Choosing N-representability conditions beyond P, Q and G: 8 electrons in 7 orbitals of carbonyl ylide with its C3–H7 bond stretched to 2.00 Å

Carbonyl ylide (C₂H₄O, SMILES C=[O+][CH2-], with its heavy atoms numbered from the left), with its C3–H7 bond stretched from 1.07 to 2.00 Å. Bond lengths in Å: C1–O, O–C3 1.29. We keep 8 electrons in 7 localized RHF/6-31G orbitals, and freeze the other 16. Filled in the mean field: 1 = σ(O–C3), 2 = σ(C3–H7), 3 = π(C1–O–C3), 4 = p(C1) − p(C3). Empty: 5 = π*(C1–O–C3), 6 = σ*(C3–H7), 7 = σ*(O–C3).

H = Σ h_pq E_pq + ½ Σ (pq|rs)(E_pq E_rs − δ_qr E_ps), where E_pq = a_p†a_q + b_p†b_q, and a and b annihilate up and down electrons. Our bounds are for this finite model, defined by these rounded integrals, with h_pq = h_qp, (pq|rs) = (qp|rs) = (rs|pq) and all others zero. Repulsion integrals under 12 were replaced by their mean field. All energies are in millihartree.
h11 = −4649, h22 = −2576, h33 = −3589, h44 = −2559, h55 = −2823, h66 = −2490, h77 = −3099, h12 = −69, h16 = 53, h17 = −202, h26 = −554, h27 = 96, h34 = 208, h35 = 438, h45 = 327, h67 = 115
(11|11) = 883, (11|22) = 323, (11|33) = 611, (11|44) = 377, (11|55) = 490, (11|66) = 365, (11|77) = 728, (22|22) = 473, (22|33) = 256, (22|44) = 268, (22|55) = 272, (22|66) = 481, (22|77) = 357, (33|33) = 597, (33|44) = 355, (33|55) = 470, (33|66) = 281, (33|77) = 523, (44|44) = 385, (44|55) = 387, (44|66) = 284, (44|77) = 382, (55|55) = 446, (55|66) = 296, (55|77) = 464, (66|66) = 522, (66|77) = 400, (77|77) = 687
(13|13) = 63, (14|14) = 13, (15|15) = 22, (16|16) = 14, (17|17) = 171, (24|24) = 14, (26|26) = 169, (27|27) = 18, (34|34) = 54, (35|35) = 119, (37|37) = 23, (45|45) = 139, (46|46) = 13, (47|47) = 16, (56|56) = 12, (57|57) = 26, (67|67) = 27
(11|16) = −31, (11|17) = 115, (11|26) = 121, (11|27) = −33, (11|34) = −56, (11|35) = −138, (11|45) = −73, (11|67) = −45, (22|16) = 21, (22|17) = −48, (22|34) = −59, (22|45) = −96, (33|16) = −24, (33|17) = 116, (33|26) = 77, (33|27) = −22, (33|35) = −151, (33|67) = −30, (44|17) = −22, (44|26) = 85, (44|35) = 25, (55|16) = −13, (55|17) = 41, (55|26) = 90, (55|35) = −52, (55|67) = −14, (66|16) = 21, (66|17) = −53, (66|34) = −64, (66|45) = −105, (77|16) = −19, (77|17) = 30, (77|26) = 141, (77|27) = −16, (77|34) = −70, (77|35) = −81, (77|45) = −108, (77|67) = −23
(12|17) = −14, (12|26) = 14, (13|14) = −19, (13|15) = −22, (13|37) = 17, (13|47) = 14, (13|57) = −34, (14|47) = −13, (14|57) = 14, (15|37) = −21, (16|17) = −23, (16|35) = 15, (17|26) = −33, (17|34) = 34, (17|35) = −99, (17|45) = 53, (17|67) = −19, (24|25) = −12, (24|46) = 13, (26|34) = −29, (26|45) = −48, (27|35) = 12, (27|67) = 21, (34|45) = 84, (35|67) = 18, (46|56) = −12, (47|57) = −15

How cheaply can we bound the energy E of the lowest singlet to within 3? The variational 2-RDM (two-electron reduced density matrix) lower bound, or bootstrap, is a semidefinite program. Its unknowns are the one- and two-body moments (expectation values), and it minimizes ⟨H⟩ under conditions that the true state meets. The moments that it finds, the minimizer, need not be those of any state. They can be taken real, and averaged over spin rotations and the changes of orbitals' signs that leave H unchanged. We start with the sum rules ⟨N⟩ = 8, ⟨E_pq N⟩ = 8⟨E_pq⟩ and ⟨S²⟩ = 0, and with ⟨O†O⟩ ≥ 0 for every O that removes two electrons (the P condition), adds two (Q) or moves one (G). At each step we try further conditions, going on to larger ones, up to a limit, if none gains much. We shortlist them by their results, and from that list keep the cheapest that meets the target, or else the cheapest that gains at least nine tenths as much as the best.

For orbital 1, say, α1 = a1†a1, β1 = b1†b1, α1′ = 1 − α1, n1 = E11, m1 = 2 − n1, S1 is its spin, and z1, s1 and d1 project on zero, single and double occupation. A configuration lists the number of electrons in each orbital. The upper bound comes from a truncated configuration-interaction (CI) trial state, here multireference CISD (up to two electrons moved from 2222000, 2220200 or 2022020), at −16075.75. Its main configurations, with their weights rounded down, are 2222000 81.5%, 2220200 8.8%, 2022020 6.5%, 2020220 0.75%, 2202200 0.50%, 1212101 0.48%. We build several such states with the help of full CI, which is affordable here, and pick one with a small error. Full CI also guides the search, by showing how much is left to gain. Numbers are computed in floating point unless they are called proved. Proved bounds are rounded outwards. Unproved energies and gains can be off by 1 in their last digit, as we round them so that they add up. Working uses the printed numbers, an expectation value given without working uses the unrounded moments, and a 0 may be a small number rounded.

Step 1. P, Q and G give −16086.27, which leaves a gap of 10.52. We show a few of the moments, rounded, in units of 10⁻⁴. We mostly pick ones that differ a lot from the trial state's, or that a test below depends on.
moment | meaning | trial state | minimizer
d7 | σ*(O–C3) doubly occupied | 34 | 66
m2n6 | holes in σ(C3–H7) times electrons in σ*(C3–H7) | 3024 | 3234
m4n6 | holes in orbital 4 times electrons in σ*(C3–H7) | 351 | 795
n5n6 | electrons in π*(C1–O–C3) times electrons in σ*(C3–H7) | 380 | 978
S1·S5 | spin correlation of σ(O–C3) and π*(C1–O–C3) | 13 | 37
S5·S7 | spin correlation of π*(C1–O–C3) and σ*(O–C3) | −19 | −43
E62E54 | electrons from σ(C3–H7) to σ*(C3–H7) and from orbital 4 to π*(C1–O–C3) | 1050 | 1781
Against the trial state, the minimizer changes the terms of H that move no electrons by +17.6. Among the others, it saves most on moving two electrons from σ(C3–H7) and orbital 4 to π*(C1–O–C3) and σ*(C3–H7) (−7.0), then two electrons from σ(O–C3) and π(C1–O–C3) to π*(C1–O–C3) and σ*(O–C3) (−4.5), then an electron from π(C1–O–C3) to π*(C1–O–C3) (−3.8).
With K = n5 + n6 + n7 electrons excited, ⟨K(K − 1)⟩/⟨K⟩ would be 1 for double excitations alone. It is 1.20 in the trial state and 1.51 in the minimizer, whose excitations come in larger bunches.

Erdahl's T1 condition is ⟨O†O + OO†⟩ ≥ 0 for any sum O of products of three annihilators. The three-body terms cancel. T2 is like T1, but for products of a creator followed by two annihilators. The negative eigenvalues of the whole T1 matrix, over spin orbitals, add up to −2584 in those units, with most weight on products of the orbitals 246 (11%), 245 (8%), 357 (6%) and 266 (6%). Those of T2 add up to −12860, led by 6†45 (4%), 5†26 (4%), 2†26 (3%) and 4†46 (3%).

To find the numbered tests, we scan thousands of simple inequalities at the minimizer, and pick a few that it breaks, favouring short ones with a large estimated gain. For contrast, we sometimes add one that it meets.

(1) Let T = S2 + S5 + S7, the spin of σ(C3–H7), π*(C1–O–C3) and σ*(O–C3), and X = s5 − s2 − s7. If just 5 is singly occupied, X = 1 and a spin is left over, so T² ≥ ¾. Otherwise X ≤ 0. So T² ≥ ¾X.
⟨T² − ¾X⟩ = ⟨(3/2) s2 + (3/2) s7 + 2 S2·S5 + 2 S2·S7 + 2 S5·S7⟩ = (3/2)(67) + (3/2)(83) + 2(−10) + 2(−26) + 2(−43) = 67, so it holds. The trial state gives 160.

(2) An odd number of electrons in σ(C3–H7), orbital 4 and σ*(C3–H7) leaves a net spin. With Y = m2 + m4 − n6 − 1 and T = S2 + S4 + S6, Y + 2Tz is odd, so its square is at least 1, and averaging over rotations gives 3Y² + 4T² ≥ 3.
⟨Y²⟩ = ⟨1 − m2 − m4 + 3 n6 + 2 z2 + 2 z4 + 2 d6 + 2 m2m4 − 2 m2n6 − 2 m4n6⟩ = 10000 − 1643 − 2212 + 3(1799) + 2(788) + 2(977) + 2(807) + 2(494) − 2(3234) − 2(795) = 9616
⟨T²⟩ = ⟨¾ s2 + ¾ s4 + ¾ s6 + 2 S2·S4 + 2 S2·S6 + 2 S4·S6⟩ = ¾(67) + ¾(257) + ¾(184) + 2(−5) + 2(−38) + 2(−62) = 171
⟨3Y² + 4T² − 3⟩ = 3(9616) + 4(171) − 30000 = −468, which is impossible. The trial state gives 98. Mixing in 468/566 ≈ 83% of the trial state would repair it, so alone it can close at most that much of the gap.

(3) The spin of σ*(O–C3) can't pair fully with σ(O–C3) and π*(C1–O–C3) at once. They have spin j ≤ 1, and its product with a spin ½ is at least −(j + 1)/2. So S7·(S1 + S5) ≥ −s7.
⟨s7 + S1·S7 + S5·S7⟩ = 83 + (−60) + (−43) = −20, which is impossible. The trial state gives 13.8. So alone it can close at most 20/33.8 ≈ 59% of the gap.

(4) The spin of π*(C1–O–C3) can couple to σ(O–C3) only while that holds one electron, and S1·S5 is −¾ in a singlet and ¼ in a triplet. So S1·S5 ≤ ¼ s1.
⟨¼ s1 − S1·S5⟩ = ¼(97) − 37 = −12.75, which is impossible. The trial state gives 9.7. So alone it can close at most 12.75/22.45 ≈ 57% of the gap.

T2′ extends T2 by letting each of its two squares add its own single annihilators, on any of the same orbitals, to O. Braces limit O to some orbitals. Three sets in braces give the orbitals for each of O's three factors. We can ask that a few orbitals have a positive reduced density matrix, with only the electron numbers and spins that the other orbitals can complete. Its higher moments are new unknowns, shared with any other condition on those orbitals.
A condition's cost is its number of Lagrange multipliers: one for an equation or inequality, and r(r + 1)/2 for each spin block with r rows, which makes 3724 for P, Q and G. Its least eigenvalue is that of its matrix at the current minimizer, in the moments' units, with a row for each distinct product of operators. Its gain is the rise in the bound when we add it and solve again. A density matrix has a row for each allowed state. Higher moments are chosen to make the least eigenvalue as large as possible, even where kept conditions share them.
To search for good orbitals for a type of condition, we estimate the gains of many choices, solve with up to three of the most promising, and list the best. Other candidates may just take the orbitals of a numbered test. In all we solve with 24 conditions, and list 12. From a long list like this one we also drop some at random, but never the best of all.
condition | cost | least eigenvalue | gain
(3) alone | 1 | – | 0.07
(2) alone | 1 | – | 0.21
(4) alone | 1 | – | 0.06
(2) for every choice of orbitals | 35 | – | 0.29
(3) for every choice of orbitals | 105 | – | 0.08
density matrix of {2,5,7} | 105 | 0.05 | 0.00
T1 on {2,3,4,5} | 220 | −88 | 0.89
T2′ on {2,4}†{2,4}{2,6} | 231 | −101 | 0.38
T1 on {1,7}{3,5}{2,6,7} | 308 | −37 | 0.84
density matrices of {2,4,6}, {2,5,6} and {3,4,5} | 315 | −8.9 | 2.11
T2 on {2,3,4,5}†{2,4}{4,6} | 484 | −105 | 0.70
T2′ on {2,4,5,6}†{2,5}{5,6} | 744 | −55 | 0.57
We keep the density matrices of {2,4,6}, {2,5,6} and {3,4,5}, and the gap falls to 8.41.

Step 2.
moment | meaning | trial state | minimizer
d7 | σ*(O–C3) doubly occupied | 34 | 61
m1n6 | holes in σ(O–C3) times electrons in σ*(C3–H7) | 40 | 235
m1n7 | holes in σ(O–C3) times electrons in σ*(O–C3) | 214 | 300
n5n6 | electrons in π*(C1–O–C3) times electrons in σ*(C3–H7) | 380 | 672
E52E64 | electrons from σ(C3–H7) to π*(C1–O–C3) and from orbital 4 to σ*(C3–H7) | −549 | −1232
⟨K(K − 1)⟩/⟨K⟩ is 1.42, against 1.20 in the trial state.

The negative eigenvalues of T1 add up to −1462, led by 246 (12%), 167 (10%), 256 (9%) and 157 (8%). Those of T2 add up to −8433, led by 2†17 (3%), 2†26 (2%), 5†56 (2%) and 6†26 (2%).

(5) An odd number of electrons in σ(O–C3), σ*(C3–H7) and σ*(O–C3) leaves a net spin. With Y = m1 − n6 − n7 + 1 and T = S1 − S6 + S7, Y + 2Tz is odd, so 3Y² + 4T² ≥ 3.
⟨Y²⟩ = ⟨1 + 3 m1 − n6 − n7 + 2 z1 + 2 d6 + 2 d7 − 2 m1n6 − 2 m1n7 + 2 n6n7⟩ = 10000 + 3(201) − 1655 − 204 + 2(50) + 2(785) + 2(61) − 2(235) − 2(300) + 2(148) = 9762
⟨T²⟩ = ⟨¾ s1 + ¾ s6 + ¾ s7 − 2 S1·S6 + 2 S1·S7 − 2 S6·S7⟩ = ¾(100) + ¾(86) + ¾(82) − 2(−16) + 2(−61) − 2(20) = 71
⟨3Y² + 4T² − 3⟩ = 3(9762) + 4(71) − 30000 = −430, which is impossible. The trial state gives 115.

(6) W = 3 S1·S7 − 5 S3·S7 vanishes unless σ*(O–C3) has an unpaired electron. If only orbital 1 has one too, W ≥ −9/4, and if only 3 has, W ≥ −5/4. If both have, W is −½ in the quartet and −3 or 4 in the doublets. So W ≥ −3 s7.
⟨3 s7 + 3 S1·S7 − 5 S3·S7⟩ = 3(82) + 3(−61) − 5(26) = −67, which is impossible. The trial state gives 43.

We solve with 27 conditions, and list 12.
condition | cost | least eigenvalue | gain
density matrix of {1,3,7} | 105 | −1.0 | 0.16
density matrix of {1,6,7} | 105 | −1.8 | 0.19
(5) for every choice of orbitals | 105 | – | 0.06
(6) for every choice of orbitals | 210 | – | 0.14
T1 on {1,2,6,7} | 220 | −46 | 0.63
T1 on {2,3,4,5} | 220 | 0 | 0.00
T2 on {1,2,6,7}†{1,7}{3,5} | 664 | −22 | 0.56
T1 on {6,7}{1,2,3}{1,5,6,7} | 686 | −43 | 0.98
T1 on {1,2,3,6,7} | 875 | −46 | 1.09
density matrix of {1,2,6,7} | 902 | −1.2 | 1.27
T2 on {1,2,3,5,6,7}†{7}{1,2,3,6,7} | 1785 | −34 | 0.97
T1 on {3,6,7}{1,2,4,5}{1,3,6,7} | 1884 | −45 | 1.48
The last addition has cut the gain of T1 on {2,3,4,5} from 0.89 to 0.00. We keep T1 on {3,6,7}{1,2,4,5}{1,3,6,7}, and the gap falls to 6.93.

Step 3.
moment | meaning | trial state | minimizer
m2m3 | holes in σ(C3–H7) times holes in π(C1–O–C3) | 33 | 259
m3n6 | holes in π(C1–O–C3) times electrons in σ*(C3–H7) | 31 | 252
n5n6 | electrons in π*(C1–O–C3) times electrons in σ*(C3–H7) | 380 | 553
E51E73 | electrons from σ(O–C3) to π*(C1–O–C3) and from π(C1–O–C3) to σ*(O–C3) | −280 | −128
E62E54 | electrons from σ(C3–H7) to σ*(C3–H7) and from orbital 4 to π*(C1–O–C3) | 1050 | 1631

The negative eigenvalues of T1 add up to −829, led by 246 (10%), 256 (9%), 366 (6%) and 157 (6%). Those of T2 add up to −5512, led by 2†36 (4%), 2†26 (3%), 6†26 (3%) and 4†46 (3%).

Doublet or quartet limits O to that spin.
We solve with 25 conditions, and list 12.
condition | cost | least eigenvalue | gain
T1 on {1,2,6,7} | 220 | −12 | 0.11
T2′ on {2,3,4,5,6}†{6}{2,4} | 520 | −11 | 0.03
T1 on {1,2,4}{1,6,7}{2,6,7} | 583 | −11 | 0.18
density matrix of {1,2,6,7} | 902 | −0.46 | 0.53
T2 on {2,3,4}†{2,3,6}{2,4,5} | 1626 | −39 | 0.23
density matrices of {1,2,6,7} and {2,4,5,6} | 1804 | −1.1 | 1.19
quartet T2 on {1,2,4,5,6,7}†{2,4,5,6}{3,4,5,6} | 1830 | −43 | 0.58
T1 on {1,2,3,4,5,7} | 2695 | −24 | 0.33
T1 on {3,6,7}{1,2,4,5,7}{2,4,5,6,7} | 3899 | −35 | 0.79
T2 on {1,2,3,4,5,6}†{2,3,6}{2,4,6} | 4236 | −65 | 0.53
quartet T2 on {1,3,4,5,6}†{1,3,4,5,6,7}{2,3,4,5,6,7} | 5565 | −57 | 1.54
all of T1 | 6958 | −47 | 1.51
We keep quartet T2 on {1,3,4,5,6}†{1,3,4,5,6,7}{2,3,4,5,6,7}, and the gap falls to 5.39.

Step 4.
moment | meaning | trial state | minimizer
d7 | σ*(O–C3) doubly occupied | 34 | 49
m1n6 | holes in σ(O–C3) times electrons in σ*(C3–H7) | 40 | 142
n6n7 | electrons in σ*(C3–H7) times electrons in σ*(O–C3) | 27 | 143
S1·S7 | spin correlation of σ(O–C3) and σ*(O–C3) | −57 | −66
E62E54 | electrons from σ(C3–H7) to σ*(C3–H7) and from orbital 4 to π*(C1–O–C3) | 1050 | 1420
Against the trial state, the minimizer changes the terms of H that move no electrons by +10.0. Among the others, it saves most on moving two electrons from σ(C3–H7) and orbital 4 to π*(C1–O–C3) and σ*(C3–H7) (−3.6), then two electrons from σ(O–C3) and π(C1–O–C3) to π*(C1–O–C3) and σ*(O–C3) (−2.8), then a pair from σ(O–C3) to σ*(O–C3) (−1.2).

The negative eigenvalues of T1 add up to −297, led by 256 (11%), 267 (10%), 246 (8%) and 127 (7%). Those of T2 add up to −1718, led by 2†26 (5%), 6†26 (3%), 2†25 (3%) and 2†17 (3%).

(7) This tests the amplitude for moving two electrons from σ(O–C3) and π*(C1–O–C3) to π(C1–O–C3) and σ*(O–C3) with the T2 operators u = b7†a1a7, v = b2†a2a6, w = b7†a2a7 and x = b5†a3a7, writing (u,v) for ⟨u†v + vu†⟩.
(u,u) = ⟨α1α7β7′ + α1′α7′β7⟩ = ⟨½ n7 − d7 + ⅔ S1·S7⟩ = ½(195) − 49 + ⅔(−66) = 4.5
(v,v) = ⟨α2β2′α6 + α2′β2α6′⟩ = ⟨½ m2 − z2 + ⅔ S2·S6⟩ = ½(1600) − 767 + ⅔(−41) ≈ 5.7
(w,w) = ⟨α2α7β7′ + α2′α7′β7⟩ = ⟨½ n7 − d7 + ⅔ S2·S7⟩ = ½(195) − 49 + ⅔(3) = 50.5
(x,x) = ⟨α3β5′α7 + α3′β5α7′⟩ = ⟨½ n7 + ¼ m3n5 − ¼ m3n7 − ¼ n5n7 + ⅓ S3·S5 + ⅓ S3·S7 + ⅓ S5·S7⟩ = ½(195) + ¼(377) − ¼(108) − ¼(153) + ⅓(−48) + ⅓(15) + ⅓(−19) ≈ 109
(u,v) = 0
(u,w) = ⟨a2†a1α7 − a2†a1β7⟩ = ⟨−⅙ E21n7 − ⅓ E71E27⟩ = −⅙(32) − ⅓(−56) ≈ 13.3
(u,x) = ⟨−a3†b7†b5a1⟩ = ⟨−⅓ E31E75 − ⅙ E71E35⟩ = −⅓(157) − ⅙(−184) ≈ −21.7
(v,w) = ⟨−a6†b7†b2a7⟩ = ⟨−⅙ E62n7 − ⅓ E72E67⟩ = −⅙(−14) − ⅓(−25) ≈ 10.7
(v,x) = 0
(w,x) = ⟨−a3†b7†b5a2⟩ = ⟨−⅓ E32E75 − ⅙ E72E35⟩ = −⅓(−24) − ⅙(54) = −1
For O = 10u + 4v − 3w + 2x, (O,O) = 100(4.5) + 16(5.7) + 9(50.5) + 4(109) + 80(0) − 60(13.3) + 40(−21.7) − 24(10.7) + 16(0) − 12(−1) ≈ −479, which is impossible. The trial state gives 302.

condition | cost | least eigenvalue | gain
(7) with any coefficients | 10 | −3.6 | 0.05
density matrices of {1,2,3,7} and {1,2,6,7} | 1804 | −0.49 | 0.70
quartet T2 on {1,2,5,6,7}†{1,3,4,5,6,7}{2,3,4,5,6,7} | 5565 | −14 | 0.46
all of T1 | 6958 | −22 | 0.92
T2′ on {1,2,3,4,5,6}†{2,4,5}{2,3,4,5,6} | 11076 | −34 | 0.55
T2 on {1,2,3,4,5,6}†{2,3,5,6}{2,4,5,6} | 11421 | −29 | 0.49
T2 on {1,2,3,4,5,6}†{2,3,4,5}{2,3,4,5,6,7} | 22098 | −28 | 0.81
We keep all of T1, and the gap falls to 4.47.

Step 5.
moment | meaning | trial state | minimizer
m1n6 | holes in σ(O–C3) times electrons in σ*(C3–H7) | 40 | 102
m2n7 | holes in σ(C3–H7) times electrons in σ*(O–C3) | 31 | 93
n6n7 | electrons in σ*(C3–H7) times electrons in σ*(O–C3) | 27 | 92
E62E54 | electrons from σ(C3–H7) to σ*(C3–H7) and from orbital 4 to π*(C1–O–C3) | 1050 | 1351
E71E53 | electrons from σ(O–C3) to σ*(O–C3) and from π(C1–O–C3) to π*(C1–O–C3) | 1283 | 1409

The negative eigenvalues of T2 add up to −742, led by 2†26 (6%), 6†26 (5%), 5†45 (4%) and 4†45 (4%).

condition | cost | least eigenvalue | gain
quartet T2 | 10878 | −5.7 | 0.24
T2 on {1,2,3,4,5,6}†{2,3,4,5}{2,3,4,5,6,7} | 22098 | −24 | 0.56
all of T2 | 69874 | −34 | 2.54
We keep all of T2, and the gap falls to 1.93.

These five additions cost 84596, and meet the target. Leaving out each addition in turn would lose 0.00, 0.00, 0.00, 0.00 and 2.54. So all of T1, the costliest that the target can spare, could now be dropped, which would save 6958 and leave a gap of 1.93. For comparison, P, Q and G would leave 5.59 with all of T1 at a cost of 6958, or 1.93 with all of T2′ at a cost of 74781.

For the conditions that we kept, the Lagrange multipliers write H as a constant plus terms with nonnegative expectation values (a sum-of-squares certificate, too long to print). Rounding them and the trial state, checking in exact arithmetic and rounding the result outwards proves −16077.68 ≤ E ≤ −16075.74.
Evaluating the certificate in the trial state shows where the remaining gap is, rounded so as to add up: 0.06 in Q, 0.48 in G, 0.01 in all of T1 and 1.38 in all of T2. The other conditions have under 0.01 each. Full CI gives −16077.08, so 1.33 of the gap is the trial state's own error.